Cutting pentalene into fragments: lower bounds in the Hubbard model

The molecule is C₈H₆, with the SMILES C1=CC2=CC=CC2=C1. Its eight carbons, numbered in that order, have one π orbital each, and the nine bonds are 1–2–…–8, 1–8 and 3–7. The Hamiltonian is H = −t Σ hᵢⱼ + U Σ nᵢ↑nᵢ↓, where hᵢⱼ = Σσ (c†ᵢσ cⱼσ + h.c.) hops along a bond. Here t = 1 and U = 6, so energies are in units of t.

We bound E₀, the lowest energy of this finite lattice model with eight π electrons, using interacting pieces of at most six atoms.

Bounds are rounded outwards (lower ones down, upper ones up, after a tiny safety margin that can shift even round values). Gaps and percentages come from the printed numbers.

From above, the best determinant found, which breaks spin symmetry with |n↑ − n↓| up to 0.89, gives −2.626 and a Lanczos vector of spin 0 over 4900 determinants gives E₀ ≤ −3.517, with a hopping energy of −6.41. For a lower bound, put xᵢ = nᵢ − 1 and qᵢ = xᵢ²/2. Since Σxᵢ = 0, the on-site terms equal 6Σqᵢ, and any multiple μΣxᵢ can be subtracted. If H is cut into pieces, E₀ is at least the sum of their lowest eigenvalues, each taken over all electron numbers N and spins S (Anderson's bound).

Start with the bonds. Each term is shared equally among those of the nine pieces that contain it. Here μ = 0. Like pieces share a row.

piece | how many | N, S | energy ≥
−h₁₂ + 3(q₁ + q₂) | 4 | 2, 0 | −1.0001
−h₂₃ + 3q₂ + 2q₃ | 4 | 2, 0 | −1.1085
−h₃₇ + 2(q₃ + q₇) | 1 | 2, 0 | −1.2361

So E₀ ≥ −4×1.0001 − 4×1.1085 − 1.2361 = −9.6705. The pieces' ground states disagree: ⟨q₃⟩ is 0.117 in {2, 3} but 0.138 in {3, 7} (the symmetry-averaged trial state has 0.067). Moving a little of a term to the piece where it contributes the higher energy raises the sum.

The next table tunes the shares, then adds a free-electron piece that spans the whole graph (its minimum is −Σ|one-electron levels|), and then lets overlapping pieces trade terms Sᵢ·Sⱼ, xᵢxⱼ and longer hops that cancel in the sum. Each entry has its own tuned μ.

pieces | how many | atoms in each | equal | tuned | free piece | trades | gap/hopping energy | seconds
bonds | 9 | 2 | −9.671 | −9.634 | −7.953 | −7.953 | 69% | 0.6
stars (an atom and its neighbours) | 8 | 3–4 | −5.654 | −4.700 | −4.700 | −4.613 | 17% | 1.6
connected triples | 12 | 3 | −6.120 | −5.304 | −5.304 | −5.280 | 28% | 1.4
pentagons | 2 | 5 | −4.205 | −4.205 | −4.205 | −4.205 | 11% | 1.1
connected sets of four | 18 | 4 | −6.048 | −4.445 | −4.445 | −3.976 | 7.2% | 4.4
bonds with all their neighbours | 9 | 4–6 | −5.422 | −4.307 | −4.307 | −3.820 | 4.7% | 12

For the bonds with all their neighbours, the three steps remove 59%, 0% and 26% of the equal shares' gap. The connected sets of four end above the pentagons, although the latter have up to five atoms.

Here is a whole certificate on the pentagons, with the shares from the column “tuned” rounded. Here μ = −0.1. Copies are images under the symmetries of H. A piece's slack is its mean in the symmetry-averaged trial state less its bound.

piece | copies | N, S | energy ≥ | slack
−(h₁₂ + h₁₈ + h₂₃ + h₇₈) − 0.5h₃₇ + 6(q₁ + q₂ + q₈) + 3(q₃ + q₇) + 0.1(x₁ + x₂ + x₈) + 0.05(x₃ + x₇) | 2 | 5, 1/2 | −2.103 | 0.344

So E₀ ≥ −2×2.103 = −4.206. The best entry in the table of all the cuts gives −3.820 ≤ E₀ ≤ −3.517.